A lower bound worked in full for ClSiO with O–Si–Cl at 90°, (3e, 3o)

The model geometry is Cs, with these bond lengths in Å: Si–O 1.54; Si–Cl 2.07. Angle: Cl–Si–O 125°. From there the angle O–Si–Cl is set to 90°. H is the Coulomb Hamiltonian of 3 electrons in the 3 natural orbitals of a ²A′ CASSCF/cc-pVDZ solution, with 18 inner orbitals (14 a′, 4 a″) kept full.

Orbitals (Cs labels; main atomic weights):
1 (a′): on Si; Si 3s 64%, Si 3p 30%
2 (a′): O 2p
3 (a″): Si 3pπ

With E_pq = Σ_σ a†_pσ a_qσ, and leaving out the constant energy of the nuclei and inner orbitals, H = Σ h_pq E_pq + ½ Σ (pq|rs)(E_pq E_rs − δ_qr E_ps). The integrals below, rounded to whole millihartrees (mEh), define this finite model, whose lower bounds say nothing about the continuum. Those not related to them by permutation symmetry are zero.
h₁₁ = −1137, h₂₂ = −1150, h₃₃ = −857, h₁₂ = 52
(11|11) = 436, (22|22) = 720, (33|33) = 441, (11|22) = 270, (11|33) = 419, (22|33) = 271
(12|12) = 21, (13|13) = 101, (23|23) = 5
(11|12) = 28, (12|22) = −79, (12|33) = 25, (13|23) = 17

Enclose its lowest doublet energy E by a trial state and a certificate short enough to check.

Energy bounds are rounded outwards (lower ones down, upper ones up), and floors on eigenvalues and the certificate's constant are rounded down. Gaps come from the printed energies.

The determinant Φ with occupations |210⟩ has E₀ = 2h₁₁ + h₂₂ + (11|11) + 2(11|22) − (12|12) = −2469. These orthogonal functions have its spin:
E₃₁²Φ/2, with coupling to Φ (13|13) = 101, lies −2h₁₁ + 2h₃₃ − (11|11) + (33|33) − 2(11|22) + 2(22|33) + (12|12) − (23|23) = 583 above it
E₃₁E₃₂Φ, with coupling to Φ (13|23) = 17, lies −h₁₁ − h₂₂ + 2h₃₃ − (11|11) + (33|33) − 2(11|22) + 2(11|33) + (12|12) − (13|13) = 796 above it
On Φ and these, H − E₀ has the lower triangle [0; 101, 583; 17, −85, 796]. The coefficients 1, −0.17, −0.04 give E ≤ −2469 − 18.7337/1.0305 ≤ −2487.17. Full CI, which is numerically exact, gives E ≤ −2487.203, so the correlation energy E₀ − E is 18.203 mEh.

On 3 electrons, H is a sum over pairs of K = (h + h′)/2 + v, where h and h′ act on the pair's two electrons and v is their repulsion. A doublet has on average 1.5 singlet and 1.5 triplet pairs. Each costs at least K's lowest eigenvalue for its spin (the D condition). The normalized pair 11 has 2×(−1137)/2 + 436 = −701.0, and 12 has (−1137 − 1150)/2 + 270 ± 21. Here are K's blocks, as rounded lower triangles, each with a floor on its eigenvalues that was proved by exact elimination.
Singlet 11, 12, 22, 33: [−701.0; 76.4, −852.5; 21.0, −75.0, −430.0; 101.0, 24.0, 5.0, −416.0] ≥ −897.7
Singlet 13, 23: [−477.0; 68.0, −727.5] ≥ −744.8
Triplet 12: −894.5
Triplet 13, 23: [−679.0; 34.0, −737.5] ≥ −753.2
So E ≥ −1.5×897.7 − 1.5×894.5 = −2688.3, a gap of 1105% of the correlation energy.

Holes give the Q condition. The full shell has the Fock elements F₁₁ = −1137 + 436 + 2×270 − 21 + 2×419 − 101 = 555, F₂₂ = −1150 + 720 + 2×270 − 21 + 2×271 − 5 = 626, F₃₃ = −857 + 441 + 2×419 − 101 + 2×271 − 5 = 858 and F₁₂ = 34, and the energy tr(h + F) = −1105. Its 3 holes have −F for h and the same repulsion, and form 1.5 singlet and 1.5 triplet pairs.
Singlet 11, 12, 22, 33: [−119.0; 15.6, −299.5; 21.0, −135.8, 94.0; 101.0, 24.0, 5.0, −417.0] ≥ −450.9
Singlet 13, 23: [−186.5; 25.0, −466.0] ≥ −468.3
Triplet 12: −341.5
Triplet 13, 23: [−388.5; −9.0, −476.0] ≥ −477.0
So E ≥ −1105 − 1.5×468.3 − 1.5×477.0 ≥ −2523.0, a gap of 197%.

Subtracting squares first does better. Let γ_pq = ⟨E_pq⟩ and Γ_pq,rs = Σ_στ ⟨a†_pσ a†_qτ a_sτ a_rσ⟩ = Γ_qp,sr = Γ_rs,pq in a real state, so that ⟨H⟩ = Σ h_pq γ_pq + ½ Σ (pr|qs) Γ_pq,rs. ‖B‖² is ⟨B†B⟩ summed over any spin components, and P†_pq = a†_p↑a†_q↓ + a†_q↑a†_p↓ (one term if p = q).
s₁ = ‖P†₂₂ − 0.31P†₁₂‖² = 1.1922 − 0.0961γ₁₁ − 1.0961γ₂₂ + 0.62γ₁₂ + 0.0961Γ₁₂,₁₂ + 0.0961Γ₁₂,₂₁ + 0.5Γ₂₂,₂₂ − 0.62Γ₁₂,₂₂
s₂ = ‖P†₁₁ + 0.18P†₃₃ + 0.16P†₁₂‖² = 1.0836 − 1.0256γ₁₁ − 0.0256γ₂₂ − 0.0324γ₃₃ − 0.32γ₁₂ + 0.5Γ₁₁,₁₁ + 0.0256Γ₁₂,₁₂ + 0.0256Γ₁₂,₂₁ + 0.0162Γ₃₃,₃₃ + 0.32Γ₁₁,₁₂ + 0.18Γ₁₁,₃₃ + 0.0576Γ₁₂,₃₃
s₃ = ‖P†₁₃‖² = 2 − γ₁₁ − γ₃₃ + Γ₁₃,₁₃ + Γ₁₃,₃₁
s₄ = ‖P†₁₁ + 0.51P†₂₂ + 0.18P†₃₃‖² = 1.2925 − γ₁₁ − 0.2601γ₂₂ − 0.0324γ₃₃ + 0.5Γ₁₁,₁₁ + 0.13005Γ₂₂,₂₂ + 0.0162Γ₃₃,₃₃ + 0.51Γ₁₁,₂₂ + 0.18Γ₁₁,₃₃ + 0.0918Γ₂₂,₃₃

In ⟨H⟩ − 207.6s₁ − 250.5s₂ − 116.8s₃ − 40.4s₄, these coefficients change:
constant: −1.1922×207.6 − 1.0836×250.5 − 2×116.8 − 1.2925×40.4 ≥ −804.76
γ₁₁: −1137 + 0.0961×207.6 + 1.0256×250.5 + 116.8 + 40.4 ≈ −702.94
γ₂₂: −1150 + 1.0961×207.6 + 0.0256×250.5 + 0.2601×40.4 ≈ −905.53
γ₃₃: −857 + 0.0324×250.5 + 116.8 + 0.0324×40.4 ≈ −730.77
γ₁₂: 104 − 0.62×207.6 + 0.32×250.5 ≈ 55.45
Γ₁₁,₁₁: 218 − 0.5×250.5 − 0.5×40.4 = 72.55
Γ₁₂,₁₂: 270 − 0.0961×207.6 − 0.0256×250.5 ≈ 243.64
Γ₁₂,₂₁: 21 − 0.0961×207.6 − 0.0256×250.5 ≈ −5.36
Γ₁₃,₁₃: 419 − 116.8 = 302.2
Γ₁₃,₃₁: 101 − 116.8 = −15.8
Γ₂₂,₂₂: 360 − 0.5×207.6 − 0.13005×40.4 ≈ 250.95
Γ₃₃,₃₃: 220.5 − 0.0162×250.5 − 0.0162×40.4 ≈ 215.79
Γ₁₁,₁₂: 56 − 0.32×250.5 = −24.16
Γ₁₁,₂₂: 21 − 0.51×40.4 ≈ 0.4
Γ₁₁,₃₃: 101 − 0.18×250.5 − 0.18×40.4 ≈ 48.64
Γ₁₂,₂₂: −158 + 0.62×207.6 ≈ −29.29
Γ₁₂,₃₃: 34 − 0.0576×250.5 ≈ 19.57
Γ₂₂,₃₃: 5 − 0.0918×40.4 ≈ 1.29
Sharing each, unrounded, among its equal moments gives new integrals, and a new K.
Singlet 11, 12, 22, 33: [−557.84; 2.52, −565.96; 0.40, −1.11, −403.64; 48.64, 13.84, 1.29, −299.20] ≥ −566.69
Singlet 13, 23: [−430.46; 55.86, −542.15] ≥ −565.30
Triplet 12: at least −555.24
Triplet 13, 23: [−398.86; 21.86, −552.15] ≥ −555.21
So E ≥ −804.76 − 1.5×566.69 − 1.5×555.24 ≥ −2487.66, a gap of 2.5%, and with the short trial state −2487.66 ≤ E ≤ −2487.17.

What each square buys, with the weights optimized afresh each time:
square | E ≥ with those up to it | E ≥ with all but it
s₁ | −2522.2 | −2562.7
s₂ | −2499.1 | −2500.7
s₃ | −2489.7 | −2499.1
s₄ | −2487.7 | −2489.7

A semidefinite program over all squares of aa, a†a† and a†a (DQG) certifies −2487.266 (a gap of 0.35%, in 0.04 s). Adding T1 and T2′, the sums of two squares of cubic operators whose three-electron terms cancel, gives −2487.204 (exact but for rounding).